Two atoms in a one-dimensional trap with a point barrier

Atoms A and B of masses 4 and 1 move on a continuous line, each in a harmonic trap with ħ = ω = 1, at whose centre sits a fixed point barrier C. Pairs repel by gδ(x − x′), with g(AB) = 0.5, g(AC) = 0.5 and g(BC) = 3. E is the lowest level of odd parity.

Bounds are rounded outwards (lower ones down, upper ones up). Gaps come from the printed numbers.

In mass-scaled coordinates this is a plane oscillator, where a pair of reduced mass μ makes a δ line of strength γ = g√μ: 0.5√(4/5) = 0.44721 for AB, 0.5√4 = 1.0000 for AC and 3√1 = 3.0000 for BC. Each ordering fills a wedge of angle φ, with cos²φ = (4/5) × 4/4² = 1/5 (63.435°) for BAC, cos²φ = (4/5) × 1/1² = 4/5 (26.565°) for ABC and φ = 90° for ACB. Free levels are 2, 2, 4, 4, 4, 4, 6, 6, …, and hard cores on all three pairs give 1 + 180°/90.000° in ACB, so 2 ≤ E ≤ 3.

In the free states with (1, 0) and (0, 1) quanta along and across AB, √π V = 0.44721 × [[1, 0], [0, 0]] + 1.0000 × [[1/5, 2/5], [2/5, 4/5]] + 3.0000 × [[4/5, −2/5], [−2/5, 1/5]] ≈ [[3.047, −0.800], [−0.800, 1.400]], with eigenvalues 1.075 and 3.372, so first order estimates 2 + 1.075/√π = 2.607.

Weinstein weakens each line by letting it act on only n Hermite modes. With G their free resolvent, each negative eigenvalue of 1/γ + G(ε) is a level lifted above ε. Take ε = 2.43 and the mode x exp(−x²/2), which leaves 0.93 for the motion across. On one line G = Γ(−0.215)/2Γ(0.285) = −0.8702. Between lines whose directions differ by θ, √π G = Σⱼ C(2j, j) 4⁻ʲ cos²ʲ⁻¹θ (cos²θ − 2j sin²θ)/(2j + 2 − ε):
AB and AC, θ = 63.435°: √(1/5) × [−1/0.43 − (7/10)/1.57 − (9/40)/3.57 − (23/400)/5.57 − (217/16000)/7.57 + …], so the whole series gives G = −0.7183
AB and BC, θ = 26.565°: √(4/5) × [−1/0.43 + (1/5)/1.57 − (2/25)/5.57 − (14/125)/7.57 + …], so G = −1.1542
AC and BC, θ = 180° − 90.000°: G = 0 at a right angle.
On AB, AC and BC, 1/γ + G = [[2.2361 − 0.8702, −0.7183, −1.1542], [−0.7183, 1.0000 − 0.8702, 0], [−1.1542, 0, 0.3333 − 0.8702]], with eigenvalues −1.16, −0.0036 and 2.12. Of two free levels under 2.43, none can stay, so E ≥ 2.43. At 2.48, [[1.510, −0.661, −1.030], [−0.661, 0.274, 0], [−1.030, 0, −0.393]] lifts one of two, too few.

Rayleigh–Ritz with polynomials in each wedge's polar coordinates gives upper bounds. Gaps are relative to the shift from 2, about 0.432.
n | trial functions | lower | upper | gap | time
1 | 6 | 2.431 | 2.482 | 12% | 70 ms
2 | 18 | 2.4315 | 2.4330 | 0.35% | 90 ms
4 | 60 | 2.431567 | 2.431580 | 0.0030% | 0.11 s
8 | 126 | 2.4315751 | 2.4315767 | 0.00037% | 0.19 s
16 | 270 | 2.43157635 | 2.43157661 | 6.0×10⁻⁵% | 0.46 s
So 2.43157635 ≤ E ≤ 2.43157661. Eight modes give 2.392 without AB (whose trial ⟨V⟩ is 0.020), 2.035 without AC (whose trial ⟨V⟩ is 0.259) and 2.139 without BC (whose trial ⟨V⟩ is 0.014).

The same methods enclose the other low levels of this symmetry.
level | free | bounds (lower at n = 8) | all cores hard
second | 2 | [2.844347, 2.844360] | 1 + 180°/63.435° ≈ 3.838 in BAC
third | 4 | [4.345643, 4.345647] | 3 + 180°/90.000° ≈ 5.000 in ACB
fourth | 4 | [4.439612, 4.439614] | 1 + 360°/90.000° ≈ 5.000 in ACB
fifth | 4 | [4.661388, 4.661405] | 3 + 180°/63.435° ≈ 5.838 in BAC
sixth | 4 | [4.844511, 4.844541] | 1 + 360°/63.435° ≈ 6.675 in BAC

Scaling all couplings:
g(AB), g(AC), g(BC) | lower at n = 16 | upper
0.05, 0.05, 0.3 | 2.0585477 | 2.0585478
0.25, 0.25, 1.5 | 2.2546558 | 2.2546560
1, 1, 6 | 2.6408571 | 2.6408576
5, 5, 30 | 2.9236174 | 2.9236177